Jaynes–Cummings–Hubbard model on the Union Jack lattice at filling 2

Each site of the infinite Union Jack lattice (a square lattice of A sites, with a B site in every square joined to its corners) holds any number of photons a, and one two-level atom with lowering operator σ, so that n = a†a + σ†σ counts excitations. An A site (1/2 of all) has 4 square bonds and 4 diagonal bonds, and a B site has 4 diagonal bonds.
H = −Σ_square K_ij − Σ_diagonal K_ij + Σ u_i, with K_ij = a_i†a_j + h.c. and u = −200(a†σ + σ†a).
Bound e, the lowest energy per site at mean density ⟨n⟩ = 2.

Bounds and percentage ranges are rounded outwards (lower ends down, upper ends up), and the tail's coefficients down. Gaps and other percentages come from the printed numbers.

Anderson's bound writes H as a sum of overlapping cluster Hamiltonians h, each at least its lowest level. A chemical potential handles the density: replacing u by v = u + 75.3n shifts e by 150.6. Each h conserves N = Σ n, so small N can be diagonalized (levels at or near the minimum are rounded down, to certified floors). For the tail of large N, h is bounded by a sum of one-site floors, since ±K_ij ≤ n_i + n_j, and a tangent to the lower polariton, −200√n, gives u ≥ −825/4 − (1600/33)n.
A square bond has h = −K₁₂ + (1/8)(v₁ + v₂). For N = 0…7 the lowest levels are 0, −16.092, −31.274, −33.645, −34.8277, −34.822, −34.015, −32.594. For whole n the floor is 2.3518n − 25.782 ≥ 2.3n − 25.782 on each end, so h ≥ 2.3N − 51.564, which is at least −33.164 from N = 8 on.
A diagonal bond, from A to B, has h = −K₁₂ + (1/8)v₁ + ¼v₂. For N = 0…7 the lowest levels are 0, −31.195, −46.84, −49.764, −51.0399, −50.618, −49.174, −46.967, and none is below −44.166 from there to N = 11. For whole n the floor is 2.3518n − 25.782 ≥ 2.3n − 25.782 on A and 5.7037n − 51.5625 ≥ 2.3n − 51.5625 on B, so h ≥ 2.3N − 77.3445, which is at least −49.7445 from N = 12 on.
So e ≥ −150.6 − 34.8277 + 2 × (−51.0399) ≥ −287.508.

Trial states bound e from above. The best Gutzwiller product of one-site states that was found has probabilities P(0), P(1), … ≈ <0.001, 0.179, 0.601, 0.199, 0.020, 0.001, <0.001, … with |⟨a⟩| = 1.07 and |⟨σ⟩| = 0.38 on A, and <0.001, 0.176, 0.714, 0.106, 0.004, <0.001, … with |⟨a⟩| = 0.90 and |⟨σ⟩| = 0.33 on B. From its unrounded amplitudes, on-site energy −279.2575 and hopping −6.1754 give e ≤ −285.432. Products of clusters of 2 sites, holding 1/4 of the diagonal bonds, give −285.458. Those of 3 sites, holding 1/6 of the square bonds and 1/3 of the diagonal bonds, give −285.475.

In the table, a cluster's bonds first have equal weights within a class, each with its share of its ends. Then each u, n and bond gets its own weight. The chemical potential is optimized for every entry. Sectors up to the listed N are certified one by one, on symmetric states, which hold the lowest level by Perron–Frobenius. An asterisk means that the tail's floor is reached, so a higher N could do better. Gaps from the reweighted bounds to −285.475 are relative to T = 6.18, the size of the hopping energy in the cluster product.
clusters | sites | N ≤ | states in the largest sector | e ≥ (equal) | e ≥ (reweighted) | gap | seconds
bonds | 2, 2 | 18 | 72 | −287.508 | −287.473 | 32% | 0.4
pairs of adjacent bonds of one class | 3, 3, 3 | 39 | 3082 | −286.824 | −286.667 | 19% | 17
triangles | 3 | 19 | 742 | −286.713 | −286.713 | 20% | 0.5
two triangles on one bond | 4, 4 | 30 | 36981 | −286.420 | −286.331* | 14% | 43

For the two triangles on one bond, leaving the weights of n, of u or of the bonds unoptimized gives −286.416, −286.417 or −286.409. With all weights free, also making equivalent sites agree on every P(n) up to n = 5 gives −286.326. Thus −286.326 ≤ e ≤ −285.475, and the Gutzwiller bound is too high by 0.69% to 15% of T.

With the hopping scaled by s, using reweighted triangles:
s | e ≥ | Gutzwiller e ≤
1/4 | −283.092 | −282.842
1/2 | −283.893 | −283.007
3/4 | −285.157 | −284.013
5/4 | −288.451 | −287.061
3/2 | −290.305 | −288.817
2 | −294.223 | −292.556
As e is concave in s, the true hopping energy at s = 1 is at least (−294.223 + 285.475)/1 = −8.748 and at most (−285.475 + 283.092)/0.75 < −3.177.